Sobolev-type inequalities for a quadratic-plus-octic potential in three dimensions

(a) A particle in three dimensions has H = −∇² + V with V = r⁸/4 + r²/4 (ħ²/2m = 1). E₀ is its lowest energy. Bound E₀ from below by integrals over the classically allowed region.
(b) As in (a), with V = r⁸/4 + 2r².

Bounds are rounded outwards (lower ones down, upper ones up), and integrals are rounded up. Gaps and percentages come from the rounded numbers as printed.

(a) The ground state has no node, so work among radial states. Here ∇²ψ = ψ″ + 2ψ′/r, with weight r².

On the line, a well −v binds with energy at most κ², where κ^(2p − 1) = Cₚ∫vᵖ, C₁ = 1/2, C₂ = 3/16 and C₃ = 5/36 (Keller's sharp form of Sobolev's inequality). In the variable ln r, H ≥ μ says that the well r²(μ − V) binds with κ ≤ 1/2. V increases, so for μ = V(R) it is enough that Cₚ∫r^(2p − 1)(μ − V)ᵖ dr over (0, R) is at most (1/2)^(2p − 1).

With r = Rs, μ − V = a(1 − s⁸) + b(1 − s²), where a = R⁸/4 and b = R²/4. Let Iₚ = ∫r^(2p − 1)(μ − V)ᵖ over (0, R).

I₁ = R²(2a/5 + b/4) = R¹⁰/10 + R⁴/16. At R = 1.23, with each term rounded up, that is at most 0.7926 + 0.1431 = 0.9357, within the allowed 1, so E₀ ≥ (1/4)·1.23⁸ + (1/4)·1.23² > 1.687.

I₂ = R⁴(2a²/15 + ab/7 + b²/24) = R²⁰/120 + R¹⁴/112 + R⁸/384. At R = 1.2, with each term rounded up, that is at most 0.3195 + 0.1147 + 0.0112 = 0.4454, within the allowed 2/3, so E₀ ≥ (1/4)·1.2⁸ + (1/4)·1.2² > 1.434.

I₃ = R⁶(64a³/1155 + 51a²b/616 + 37ab²/840 + b³/120) = R³⁰/1155 + 51R²⁴/39424 + 37R¹⁸/53760 + R¹²/7680. At R = 1.15, with each term rounded up, that is at most 0.0574 + 0.0371 + 0.0086 + 0.0007 = 0.1038, within the allowed 9/40, so E₀ ≥ (1/4)·1.15⁸ + (1/4)·1.15² > 1.095.

Upper bound. The mean energy of any trial state is at least E₀. The state ψ = e^(−ar²/2) has ⟨rⁿ⁺²⟩/⟨rⁿ⟩ = (n + 3)/(2a), and kinetic energy 3a/2. So ⟨H⟩ = 3a/2 + 945/(64a⁴) + 3/(8a), which has a minimum near a = 2.11, and a = 2 gives E₀ ≤ 3 + 945/1024 + 3/16 = 4209/1024 < 4.111.

A more flexible state does better. Take ψ = (1 + r²)φ with φ = e^(−3r²/2), so that ψ′/φ = −3r³ − r. Averaging over the normalized φ², ⟨rⁿ⁺²⟩/⟨rⁿ⟩ = (n + 3)/6, so ⟨r²⟩ = 1/2, ⟨r⁴⟩ = 5/12, ⟨r⁶⟩ = 35/72, ⟨r⁸⟩ = 35/48, ⟨r¹⁰⟩ = 385/288 and ⟨r¹²⟩ = 5005/1728. Then
  norm = ⟨r⁴ + 2r² + 1⟩ = 5/12 + 1 + 1 = 29/12
  kinetic = ⟨9r⁶ + 6r⁴ + r²⟩ = 35/8 + 5/2 + 1/2 = 59/8
  potential = ⟨r¹²/4 + r¹⁰/2 + r⁸/4 + r⁶/4 + r⁴/2 + r²/4⟩ = 5005/6912 + 385/576 + 35/192 + 35/288 + 5/24 + 1/8 = 14029/6912
and E₀ ≤ (59/8 + 14029/6912)/(29/12) = 65005/16704 < 3.892.

So 1.687 ≤ E₀ ≤ 3.892, a gap of 58% of the zero-point energy. Numerically (uncertified) E₀ ≈ 3.8091. On the same scale the lower bounds 1.687, 1.434 and 1.095 miss it by 56%, 62% and 71%, and the upper bounds 4.111 and 3.892 by 7.9% and 2.2%.

(b) With r = Rs, μ − V = a(1 − s⁸) + b(1 − s²), where a = R⁸/4 and b = 2R².

I₁ = R²(2a/5 + b/4) = R¹⁰/10 + R⁴/2. At R = 1.1, with each term rounded up, that is at most 0.2594 + 0.7321 = 0.9915, within the allowed 1, so E₀ ≥ (1/4)·1.1⁸ + 2·1.1² > 2.95.

I₂ = R⁴(2a²/15 + ab/7 + b²/24) = R²⁰/120 + R¹⁴/14 + R⁸/6. At R = 1.09, with each term rounded up, that is at most 0.0468 + 0.2387 + 0.3321 = 0.6176, within the allowed 2/3, so E₀ ≥ (1/4)·1.09⁸ + 2·1.09² > 2.87.

I₃ = R⁶(64a³/1155 + 51a²b/616 + 37ab²/840 + b³/120) = R³⁰/1155 + 51R²⁴/4928 + 37R¹⁸/840 + R¹²/15. At R = 1, with each term rounded up, that is at most 0.0009 + 0.0104 + 0.0441 + 0.0667 = 0.1221, within the allowed 9/40, so E₀ ≥ 1/4 + 2 = 9/4 = 2.25.

Upper bound. The state ψ = e^(−ar²/2) has ⟨rⁿ⁺²⟩/⟨rⁿ⟩ = (n + 3)/(2a), and kinetic energy 3a/2. So ⟨H⟩ = 3a/2 + 945/(64a⁴) + 3/a, which has a minimum near a = 2.29, and a = 5/2 gives E₀ ≤ 15/4 + 189/500 + 6/5 = 666/125 < 5.33.

A more flexible state does better. Take ψ = (1 + 2r²/3)φ with φ = e^(−3r²/2), so that ψ′/φ = −2r³ − 5r/3. Averaging over the normalized φ², ⟨rⁿ⁺²⟩/⟨rⁿ⟩ = (n + 3)/6, so ⟨r²⟩ = 1/2, ⟨r⁴⟩ = 5/12, ⟨r⁶⟩ = 35/72, ⟨r⁸⟩ = 35/48, ⟨r¹⁰⟩ = 385/288 and ⟨r¹²⟩ = 5005/1728. Then
  norm = ⟨4r⁴/9 + 4r²/3 + 1⟩ = 5/27 + 2/3 + 1 = 50/27
  kinetic = ⟨4r⁶ + 20r⁴/3 + 25r²/9⟩ = 35/18 + 25/9 + 25/18 = 55/9
  potential = ⟨r¹²/9 + r¹⁰/3 + r⁸/4 + 8r⁶/9 + 8r⁴/3 + 2r²⟩ = 5005/15552 + 385/864 + 35/192 + 35/81 + 10/9 + 1 = 27161/7776
and E₀ ≤ (55/9 + 27161/7776)/(50/27) = 74681/14400 < 5.19.

So 2.95 ≤ E₀ ≤ 5.19, a gap of 44% of the zero-point energy. Numerically (uncertified) E₀ ≈ 5.135. On the same scale the lower bounds 2.95, 2.87 and 2.25 miss it by 43%, 44% and 56%, and the upper bounds 5.33 and 5.19 by 3.8% and 1.1%.